Lower bounds from smaller clusters, for t π⁺ e⁻ e⁻

Four point charges move in continuous three-dimensional space, with H = Σ pᵢ²/2mᵢ + Σᵢ<ⱼ qᵢqⱼ/rᵢⱼ and ħ = 1. Particles 1 to 4 are t, π⁺, e⁻, e⁻, with charges +1, +1, −1, −1 and masses 5496.9, 273.13, 1, 1 in electron masses, so that energies are in hartree. Only Coulomb forces act, and nothing decays. E is the bottom of the spectrum, at zero total momentum, with identical particles symmetric in space. Labels such as 13 name groups of particles. Bound E by splitting H.

Bounds are rounded outwards (lower ones down, upper ones up). Gaps, and percentages of them, come from the printed numbers.

If H is split into pieces, E is at least the sum of their ground energies. An attraction −g/r with kinetic energy νk²/2, where the momentum k is conjugate to the separation, has the ground energy −g²/(2ν). An isolated pair has ν = 1/mᵢ + 1/mⱼ:
attracting pairs | g | ν | energy alone
13, 14 | 1 | 1/5496.9 + 1 | −0.4999
23, 24 | 1 | 1/273.13 + 1 | −0.4982

Drop the repulsions (12, 34) and divide each particle's kinetic energy equally among its attractions. Rounded down, the pairs get ν₁₃ = ν₁₄ = 0.5000; ν₂₃ = ν₂₄ = 0.5018, so E ≥ −½[2 × 1/0.5000 + 2 × 1/0.5018] ≥ −3.9929. Tuning the shares was found to gain under 1%.

At zero total momentum p₁ can be eliminated, and any combination Σcₙpₙ with cⱼ − cᵢ = 1 (and c₁ = 0) is conjugate to the separation of i and j. A semidefinite program picks
k₁₃ = 0.0412p₂ + p₃ + 0.0202p₄, ν₁₃ = 0.521
k₁₄ = 0.0412p₂ + 0.0202p₃ + p₄, ν₁₄ = 0.521
k₂₃ = −0.0445p₂ + 0.9555p₃ − 0.0209p₄, ν₂₃ = 0.522
k₂₄ = −0.0445p₂ − 0.0209p₃ + 0.9555p₄, ν₂₄ = 0.522
To four decimals, Σνk² is 0.0038p₂² + 0.998p₃² + 0.998p₄² + 0.0004p₂·p₃ + 0.0004p₂·p₄ + 0.0004p₃·p₄, and twice the kinetic energy is 0.0038p₂² + 1.0002p₃² + 1.0002p₄² + 0.0004p₂·p₃ + 0.0004p₂·p₄ + 0.0004p₃·p₄. Unrounded, the latter minus the former is positive semidefinite. So E ≥ −½[2 × 1/0.521 + 2 × 1/0.522] ≥ −3.8351.

A triple can also keep part of a repulsion. Each takes a positive part of the kinetic form, which fixes its three ν (rounded here, with their shares of the isolated values; the rest of each is spent in triples that lack that pair). Its energy is at least inf (hφ)/φ for its Hamiltonian h and any φ > 0 (Barta). Here log φ is a polynomial of 255 terms in compactified distances, and Bernstein expansions verify the infimum. With optimized shares:
134: potential −0.46/r₁₃ − 0.46/r₁₄ + 0.5/r₃₄, with ν₁₃ = 0.2686 (27%), ν₁₄ = 0.2686 (27%), ν₃₄ = 0.4641 (23%). Its pair 13 alone would have −0.3939, and the triple is above −0.39829.
234: potential −0.46/r₂₃ − 0.46/r₂₄ + 0.5/r₃₄, with ν₂₃ = 0.2692 (27%), ν₂₄ = 0.2692 (27%), ν₃₄ = 0.4646 (23%). Its pair 23 alone would have −0.3930, and the triple is above −0.39726.
123 (and likewise 124): potential −0.54/r₁₃ − 0.54/r₂₃ + 0.5/r₁₂, with ν₁₃ = 0.4948 (49%), ν₂₃ = 0.4964 (49%), ν₁₂ < 0.0001. Its pair 13 alone would have −0.2947, and the triple is above −0.37821.
So E ≥ −0.39829 − 0.39726 − 2 × 0.37821 ≥ −1.5520.

Alternatively, keep all six forces. At each distance R of its nuclei, a hydrogen molecule's electrons lie above the clamped curve W(R), which includes 1/R and is bounded below separately. Let −ε(s) be the resulting lower bound on the nuclear motion sk²/2 + W, so that ε(0) = 1.1746. Let 3 and 4 play the molecule's electrons, with an inverse mass of at least a = 1, and keep only the relative motion of 1 and 2, whose inverse masses, rounded down, add up to ν = 0.0038429. Scaling gives s = ν/a ≥ 0.0038, and E ≥ −ε/a = −1.1564/1 ≥ −1.1564.

From above, 200 correlated Gaussians give E ≤ −1.1539, in ball arithmetic. Relative to that energy:
pieces | E ≥ | gap | seconds
pairs, equal shares | −3.9929 | 246% | –
pairs, mixed momenta | −3.8351 | 232% | 0.04
triples | −1.5520 | 35% | 90
one hydrogen molecule | −1.1564 | 0.22% | –
Thus −1.1564 ≤ E ≤ −1.1539, from the row for one hydrogen molecule. Triples close 85% of the gap that pairs leave.

The rest is uncertified. The triples' own trial energies add up to −1.5315, so up to about 5.1% of their gap comes from bounding them, and the rest from the splitting. In the Gaussian state the repulsion is 0.687 (12) and 0.572 (34), or 47% of the pairs' gap of 2.6812. Each triple's mean in that state exceeds its bound. The last column is the loss, relative to |E|, of the best splitting without that triple and its copies.
triple | mean | excess, over all copies | loss without it
134 | −0.24013 | 0.15816 | 19%
234 | −0.23845 | 0.15881 | 19%
123 (×2) | −0.33768 | 0.08106 | 107%

The relaxations' optimal ⟨1/r⟩, beside the Gaussian state's:
pairs | coupling | pairs' optimum | triples' optimum | Gaussians
12 | +1 | dropped | 0.57 | 0.687
13, 14 | −1 | 1.92 | 0.95 | 0.893
23, 24 | −1 | 1.92 | 0.95 | 0.890
34 | +1 | dropped | 0.18 | 0.572